Second-order perturbation theory made rigorous: a lower bound on the ¹S energy of Re⁶⁵⁺

In Re⁶⁵⁺, N = 10 electrons move around a fixed nucleus of charge Z = 75. In atomic units their nonrelativistic Hamiltonian is H = Σ h_i + Σ 1/r_ij, with h = −½∇² − Z/r and the second sum over the 45 pairs. We bound E, the lowest energy with total spin S = 0, orbital angular momentum L = 0 and even parity, in the continuum and not just in a basis set. H conserves those and the z components of S and L, so we fix them all. States and levels of H always mean those of this sector. Working is shown rounded, but the final bounds have been verified in interval arithmetic from the exact integrals. Bounds on E are rounded outwards, and the windows between them come from the printed numbers. Some other working uses unrounded values, so its last digits may not match, and a number printed as zero may only be small.

Shells and pairs
The levels of h are −Z²/2n², which is −2812.5 for the K shell (1s) and −703.125 for the L shell (2s and 2p). Call everything orthogonal to them external, or X. There h ≥ −Z²/18 = −312. The lowest occupation of the shells is K²L⁸, with a one-electron energy of −2Z² = −11250. Its only ¹S term comes from the configuration 1s² 2s² 2p⁶. Call it Φ. Here are the hydrogenic pair states ψ, with the mean number of pairs that Φ has in each. The last column is the squared norm of the part of ψ/r₁₂ in which both electrons are external.
pair | number | ⟨r₁₂⟩ | ⟨1/r₁₂⟩ | both external
1s² ¹S | 1 | 0.02917 | 46.88 | 1078
1s2s ¹S | 1 | 0.08227 | 17.39 | 205
1s2s ³S | 3 | 0.08349 | 14.09 | 5.56
1s2p ¹P° | 3 | 0.06811 | 19.49 | 106
1s2p ³P° | 9 | 0.07175 | 16.93 | 24.6
2s² ¹S | 1 | 0.1129 | 11.28 | 47.5
2s2p ¹P° | 3 | 0.08969 | 14.36 | 72.2
2s2p ³P° | 9 | 0.1187 | 9.961 | 8.96
2p² ¹S | 1 | 0.09109 | 16.26 | 185
2p² ³P | 9 | 0.09625 | 12.30 | 20.3
2p² ¹D | 5 | 0.09419 | 13.89 | 72.2
The pairs 2s² ¹S and 2p² ¹S have the same symmetry. The element between them is 0.02517 for r₁₂.

The upper bound
Summed over the pairs, the repulsion is 46.88 + 17.39 + 3·14.09 + 3·19.49 + 9·16.93 + 11.28 + 3·14.36 + 9·9.961 + 16.26 + 9·12.30 + 5·13.89 = 658, so the hydrogenic state has the energy −10592. With Z − q in place of Z in its orbitals, it has −2(Z² − q²) + 8.771(Z − q). That is least at q = 2.19, and gives E ≤ −10601. Hydrogenic orbitals with the separate charges 74.6 for 1s, 72.7 for 2s and 71.1 for 2p, made orthogonal in order of n, give E ≤ −10606.

Floors under the other states
Bazley's inequality says that 1/r₁₂ ≥ Π(Π r₁₂ Π)⁻¹Π for any projector Π on pair states. For each pair we may choose Π according to where the other electrons are, since that commutes with everything that acts on the pair. Take Π to project on the KK, KL or LL pair states, whichever makes the number of K electrons 2. The resulting Hamiltonian conserves the occupation of the shells. With two K electrons, each pair within the K and L shells keeps a repulsion of 1/⟨r₁₂⟩. The exception is 2s² ¹S with 2p² ¹S, whose 2 × 2 matrix has to be inverted. That gives them 9.442 and 11.70, with −2.609 between them. All other pairs keep nothing.

In K²L⁷X, the K and L electrons must have spin 1/2. Of such terms, 1s² 2s² 2p⁵ ²P° keeps the least repulsion, 34.29 + 12.15 + 3·11.98 + (5/2)·14.68 + (15/2)·13.94 + 9.442 + (5/2)·11.15 + (15/2)·8.421 + (2/3)·11.70 + 6·10.39 + (10/3)·10.62 = 430. In the same way, each other occupation that occurs in the sector has a floor under its energy.
occupation | one-electron energy ≥ | lowest term | repulsion kept | floor
K²L⁷X | −10859 | 1s² 2s² 2p⁵ ²P° | 430 | −10430
K²L⁶X² | −10469 | 1s² 2s² 2p⁴ ³P | 341 | −10128
KL⁸X | −8750 | – | 0 | −8750
KL⁷X² | −8359 | – | 0 | −8359
L⁸X² | −6250 | – | 0 | −6250
Of the remaining occupations that symmetry doesn't rule out, K²L⁵X³ has the lowest floor, −9816.
Φ itself keeps a repulsion of 529, for an energy of −10721. So far, then, E ≥ −10722.

Treating Φ exactly
We needn't give up any repulsion in Φ. Let μ = ⟨Φ|H|Φ⟩ = −10592, and let R = (H − μ)Φ be the residual. Divide the states orthogonal to Φ into parts, such that H is at least the operator that equals μ + g_c on part c, and let w_c be the squared norm of R in that part. For a state aΦ + Σ χ_c, completing the square in each χ_c gives
⟨H − μ + x⟩ ≥ x|a|² + Σ [2 Re(a⟨χ_c|R⟩) + (x + g_c)|χ_c|²] ≥ [x − Σ w_c/(x + g_c)]|a|².
So E ≥ μ − x whenever every x + g_c is positive and x ≥ Σ w_c/(x + g_c). This is the Feshbach–Schur, or Löwdin, bound. Each gap g_c is a floor less μ.

Since Φ is an eigenstate of Σ h_i, R is just the part of (Σ 1/r_ij)Φ that is orthogonal to Φ. Its weight in K²L⁶X² is 47.5 + 3·72.2 + 9·8.96 + 185 + 9·20.3 + 5·72.2 = 1073. Its weight in K²L⁷X can be estimated from the spherical mean Y(r) of the potential that an outer electron feels from the others. The external part of Y times its orbital has a squared norm of ⟨Y²⟩ less the part within K and L, which is 15056 − 13710 = 1347 for 2s and 17901 − 16603 = 1298 for 2p. That adds up to 10484 over the outer electrons, and with exchange and the other moves it is 9046. Its whole squared norm is the variance σ² = 12602, and the lowest gap is g = 162. Temple's inequality would give x = σ²/g = 77.6. Our inequality with a single part needs x(x + 162) = 12602, or x = 57.3. But not all of R lies at the lowest floor. With one part for each occupation, x = 46:
part | weight w | gap g | w/(x + g)
K²L⁷X | 9046 | 162 | 43
K²L⁶X² | 1073 | 464 | 2
KL⁸X | 644 | 1842 | 0
KL⁷X² | 762 | 2233 | 0
L⁸X² | 1078 | 4342 | 0

Step 1
We can divide a part further by the hydrogenic shell n of its external electrons, counting the continuum as n = ∞. Beyond shell n, each has h ≥ −Z²/2(n + 1)². At each step we try separating the next shell wherever we can, as far as n = 4 for one external electron and n = 3 for two.

Fixing the angular momentum l of a lone external electron fixes the parity of the others and limits their L, which can rule out their lowest term. In each part of K²L⁷X that isn't yet divided by l, we try separating l = 0, the only l with any weight that would raise the floor.

The Hamiltonian H′ behind the floors discards D = H − H′ ≥ 0, whose mean in Φ is Δ = 658 − 529 = 129. With P = |Φ⟩⟨Φ|, our bound amounts to dropping (1 − P)D(1 − P). If we drop (1 − τP)D(1 − τP) instead, R is multiplied by τ, and Φ loses (1 − τ)²Δ. Writing s = Σ w_c/(x + g_c), the condition becomes x ≥ (1 − τ)²Δ + τ²s, which at the best τ is x ≥ sΔ/(s + Δ).

Of the six divisions that we try, we list the best two.
try | x falls by
separate n = 3 in K²L⁷X | 9
separate n = 3 in K²L⁶X² | 1
use the discarded repulsion | 11
So we use the discarded repulsion. Then x = 35, with s = 49.

Step 2
Of the six divisions that we try, we list the best three.
try | x falls by
separate n = 3 in K²L⁷X | 6
separate l = 0 in K²L⁷X | 0
separate n = 3 in K²L⁶X² | 0
So we separate n = 3 in K²L⁷X. Then x = 29, with:
part | weight w | gap g | w/(x + g)
K²L⁷X with n = 3 for X | 3427 | 162 | 18
K²L⁷X with n ≥ 4 for X | 5619 | 299 | 17

Step 3
The floors don't need any repulsion in Φ. So where Π would put a pair's electron back in the L shell to make K²L⁸, we can instead project on pairs with that electron in shell n = 3. The largest eigenvalue of r₁₂ is under 13.62/Z with a K partner and 16.81/Z with an L partner, so that shell's floor in K²L⁷X rises by 75(2/13.62 + 7/16.81) = 42. But Φ then keeps only its KK repulsion, so Δ grows to 624.

Of the seven divisions that we try, we list the best three.
try | x falls by
separate l = 0 in K²L⁷X with n = 3 for X | 0
separate n = 4 in K²L⁷X | 1
separate n = 3 in K²L⁶X² | 0
let the n = 3 electron of K²L⁷X feel the repulsion | −3
We keep a try only if it lowers x by at least 2, before rounding. Here none does, so we stop.

The proof
Take x = 30. The lowest gap of any state is 162, so every x + g_c is positive, and Σ w_c/(x + g_c) = 3427.3/192.42 + 5618.9/329.14 + 1072.9/494.22 + 643.71/1872.2 + 761.74/2262.8 + 1077.7/4372.2 = 38.0. With Δ = 129.0, that makes sΔ/(s + Δ) = 29.3 ≤ x. So E ≥ μ − 30, with μ ≥ −10593.

Result
−10623 ≤ E ≤ −10606. The window of 17 is 2.6% of the hydrogenic state's repulsion, where Bazley's inequality alone left 116.